Certified bond orders and charges of the dication of 2,3-naphthoquinodimethane in the Pariser–Parr–Pople model

The neutral parent is C₁₂H₁₀, with the SMILES C=C1C=C2C=CC=CC2=CC1=C. Its 12 carbons, numbered in that order, have one π orbital each, and the 13 bonds are 1–2–…–12, 2–11 and 4–9. The Hamiltonian is H = −Σ tᵢⱼhᵢⱼ + U Σ nᵢ↑nᵢ↓ + Σ Vᵢⱼ(nᵢ − 1)(nⱼ − 1), where hᵢⱼ = Σσ (c†ᵢσ cⱼσ + h.c.) hops along a bond. The hopping tᵢⱼ is 2.6 eV on 1–2, 3–4, 5–6, 7–8, 9–10 and 11–12, and 2.2 eV on the other bonds, with U = 11.26 eV. The geometry is idealized as flat, with bonds of 1.4 Å, regular rings and radial bonds from the rings. The last sum has each pair of atoms once. At r Å apart, Vᵢⱼ is Ohno's form U/√(1 + (Ur/14.4)²) rounded to 0.01 eV, which at the shortest distances gives 7.59 eV at 1.40 Å, 5.25 eV at 2.425 Å and 4.68 eV at 2.80 Å.

Consider the lowest state of this finite lattice model with 10 π electrons and total spin S = Sᶻ = 0, or the equal mixture if there are several. We bound its expectation values of 12 local operators X, such as h₁₂, n₂, n₁↑n₁↓ and S₁·S₂. A bond's order is ⟨hᵢⱼ⟩/2.

Bounds are rounded outwards (lower ones down, upper ones up, after a tiny safety margin that can shift even round values). Ratios and percentages come from the printed numbers.

The Hückel levels are ±5.577, ±4.354, ±3.377, ±2.820, ±2.154 and ±0.620 eV, so 10 free electrons close a shell below a gap of 1.534 eV. Atom by atom, the frontier orbitals are (0.36, 0.30, 0.16, −0.12, −0.42, −0.25, 0.25, 0.42, 0.12, −0.16, −0.30, −0.36) at −2.154 eV and (0.45, 0.11, −0.39, −0.18, 0.23, 0.21, −0.21, −0.23, 0.18, 0.39, −0.11, −0.45) at −0.620 eV. A Lanczos vector of spin 0 over 627,264 determinants shows that the lowest singlet has ⟨H⟩ ≤ −27.0061 eV, against −25.4571 eV for the best determinant found, a correlation energy of 1.5490 eV. So that singlet's ⟨X⟩ lies between the least and greatest values over all moments that obey its ceiling on ⟨H⟩, make ⟨A†B⟩ a positive semidefinite matrix, and have ⟨A†Z⟩ = 0 for Z = Σnᵢ − 10 and the total Sᶻ and S⁺. They are also invariant under spin rotations and the symmetry (1↔12, 2↔11, 3↔10, 4↔9, 5↔8, 6↔7). A and B run over 1, cᵢσ, nᵢ, nᵢ↑nᵢ↓, cᵢ↑cᵢ↓ and the spins Sᵢ and the families below, together with adjoints, spin-rotated images and i ↔ j.

level | added | moments | ⟨H⟩ ≥ | room under the ceiling | room/correlation energy | seconds for all X
1 | nᵢ↓cᵢ↑ on the 12 atoms | 360 | −32.4611 | 5.4550 | 352% | 4.3
2 | c†ᵢσ cⱼσ′ and cᵢσ cⱼσ′ on the 13 bonds | 851 | −29.2272 | 2.2211 | 143% | 28
3 | Sᶻᵢcⱼ↑ + S⁻ᵢcⱼ↓ on the 13 bonds; nᵢcⱼ↑ on the 13 bonds | 1870 | −28.2427 | 1.2366 | 80% | 210
4 | stationarity conditions, ⟨[H, A†B]⟩ = 0, true of any eigenstate, for A and B of the form cᵢ↑ or nᵢ↓cᵢ↑ | 1991 | −28.2417 | 1.2356 | 80% | 280

Each end of each interval on ⟨X⟩ has its own verified certificate.

X | free electrons | level 1 | level 2 | level 3 | level 4 | symmetry-averaged trial state
h₁₂ | 1.439 | [−0.04, 2.00] | [0.63, 1.87] | [0.859, 1.778] | [0.891, 1.691] | 1.438
h₂₃ | 1.050 | [−0.56, 1.89] | [0.17, 1.62] | [0.397, 1.481] | [0.417, 1.451] | 0.984
h₂,₁₁ | 0.737 | [−1.11, 1.95] | [−0.40, 1.62] | [−0.081, 1.431] | [−0.078, 1.428] | 0.663
h₃₄ | 1.187 | [−0.23, 1.99] | [0.45, 1.82] | [0.630, 1.682] | [0.648, 1.670] | 1.220
h₄₅ | 1.050 | [−0.56, 1.91] | [0.16, 1.66] | [0.398, 1.520] | [0.404, 1.505] | 1.033
h₁₂ − h₂,₁₁ | 0.702 | [−1.76, 2.55] | [−0.83, 1.96] | [−0.446, 1.660] | [−0.416, 1.616] | 0.775
n₁ | 0.595 | [0.01, 1.29] | [0.17, 1.06] | [0.272, 0.945] | [0.418, 0.806] | 0.587
n₂ | 0.977 | [0.35, 1.69] | [0.57, 1.47] | [0.698, 1.373] | [0.845, 1.189] | 1.066
n₁↑n₁↓ | 0.089 | [−0.01, 0.44] | [−0.01, 0.25] | [−0.001, 0.178] | [−0.001, 0.141] | 0.037
n₂↑n₂↓ | 0.239 | [−0.01, 0.74] | [0.02, 0.55] | [0.065, 0.472] | [0.106, 0.380] | 0.259
S₁·S₂ | −0.194 | [−0.69, 0.69] | [−0.54, 0.06] | [−0.451, −0.032] | [−0.427, −0.042] | −0.245
S₂·S₁₁ | −0.051 | [−0.70, 0.70] | [−0.48, 0.26] | [−0.339, 0.114] | [−0.339, 0.114] | −0.052

Level 3 proves that atom 1 has a positive π charge. No level proves that bond 1–2 has a higher order than 2–11, that the interaction lowers ⟨n₁↑n₁↓⟩, that the interaction lowers ⟨S₁·S₂⟩ or that atom 2 has a negative π charge, as in the trial state. Subtracting level 4's intervals of h₁₂ and h₂,₁₁ would give [−0.537, 1.769], 1.13 times as wide as bounding the difference itself. Stationarity narrows the intervals by 0% for S₂·S₁₁ up to 49% for n₂.

A worse trial state raises the ceiling. At level 3 the interval for h₂,₁₁ then grows like this:

ceiling raised by | room | interval | width/√room
0 | 1.2366 | [−0.081, 1.431] | 1.4
1 | 2.2366 | [−0.418, 1.625] | 1.4
4 | 5.2366 | [−1.062, 1.913] | 1.3
20 | 21.2366 | [−2.001, 2.001] | 0.87

From the first row to the third, the width goes as the room to the power 0.47, near the ½ expected if the least energy at fixed ⟨X⟩ is quadratic in ⟨X⟩.